Charge transfer with three strictly correlated electrons on 6 sites of a triangular lattice

A finite lattice model has three electrons, at most one per site. Along two unit vectors at 60°, the sites are A (2,0), B (1,1), C (2,1), D (0,2), E (1,2), F (1,3):

    A
   B C
  D E
     F

The Coulomb pair energy 120/r is rounded to w = 120, 69, 60, 45 at squared distances r² = 1, 3, 4, 7. For 0 ≤ x ≤ 0.9 the mean occupations are ρ = A 1 − x, B 0.1 + x, C 0.3, D 0.5, E 0.5, F 0.6. A plan is a mixture of configurations (lists of occupied sites) with these means, and V(x) is the least mean repulsion of any plan.

The pair energies are
    B   C   D   E   F
A 120 120  60  69  45
B     120 120 120  60
C          69 120  69
D             120  69
E                 120

Lower bounds. For a potential u on the sites, let c be the least of repulsion minus summed u over the 20 configurations. Averaging over a plan gives V(x) ≥ c + Σ u_i ρ_i(x), a line of slope u_B − u_A. Each u below is optimal at the stated x, and a configuration that attains c is in brackets.
1. At x = 0, u = (51, 66, 75, 15, 75, 0) has c = 225 − 117 = 108 (ABF) and Σuρ = 125.1 + 15x, so V ≥ 233.1 + 15x.
2. At x = 0.9, u = (9, 120, 60, 60, 111, 0) has c = 309 − 240 = 69 (ABE) and Σuρ = 124.5 + 111x, so V ≥ 193.5 + 111x.
3. Lines 1 and 2 cross at x ≈ 0.41, where u = (0, 75, 24, 24, 75, 0) has c = 225 − 75 = 150 (ABF) and Σuρ = 64.2 + 75x, so V ≥ 214.2 + 75x.
4. Lines 1 and 3 cross at x ≈ 0.32, where u = (0, 66, 24, 15, 75, 0) has c = 225 − 66 = 159 (ABF) and Σuρ = 58.8 + 66x, so V ≥ 217.8 + 66x.
5. Lines 2 and 3 cross at x ≈ 0.58, where u = (9, 93, 33, 33, 84, 0) has c = 309 − 186 = 123 (ABE) and Σuρ = 86.7 + 84x, so V ≥ 209.7 + 84x.

Upper bounds. At both ends, and wherever the highest line changes, a plan attains it:
x = 0: 0.4 AEF + 0.3 ACD + 0.1 ABF + 0.1 ADE + 0.1 ADF costs 0.4·234 + 0.3·249 + 0.1·225 + 0.1·249 + 0.1·174 = 233.1.
Lines 1 and 4, x = 15.3/51 = 0.3: 0.4 ADE + 0.3 BCF + 0.1 ABF + 0.1 ADF + 0.1 AEF costs 0.4·249 + 0.3·249 + 0.1·225 + 0.1·174 + 0.1·234 = 237.6.
Lines 4 and 3, x = 3.6/9 = 0.4: 0.4 ADE + 0.3 BCF + 0.1 ABF + 0.1 ADF + 0.1 BEF costs 0.4·249 + 0.3·249 + 0.1·225 + 0.1·174 + 0.1·300 = 244.2.
Lines 3 and 5, x = 4.5/9 = 0.5: 0.4 ADE + 0.3 BCF + 0.1 ABF + 0.1 BDF + 0.1 BEF costs 0.4·249 + 0.3·249 + 0.1·225 + 0.1·249 + 0.1·300 = 251.7.
Lines 5 and 2, x = 16.2/27 = 0.6: 0.3 ADE + 0.3 BCF + 0.2 BDF + 0.1 ABE + 0.1 BEF costs 0.3·249 + 0.3·249 + 0.2·249 + 0.1·309 + 0.1·300 = 260.1.
x = 0.9: 0.4 BEF + 0.3 BCD + 0.2 BDF + 0.1 ABE costs 0.4·300 + 0.3·309 + 0.2·249 + 0.1·309 = 293.4.
Mixing neighbouring plans attains it in between, so V is exact throughout. Its greatest sag below its end-to-end chord is 15.7, and relative to that the largest gap was 37% with 2 lines, 4.9% with 3 and 4.3% with 4.

At a kink two potentials are optimal, so their difference stops a combination of counts n from fluctuating:
x | slope | in every optimal plan
0.3 | 15 → 66 | n(AC) = 1
0.4 | 66 → 75 | n(BD) = 1
0.5 | 75 → 84 | n(B) − n(F) = 0
0.6 | 84 → 111 | n(AF) = 1
For any bias b between 15 and 66, V(x) − bx is least at x = 0.3.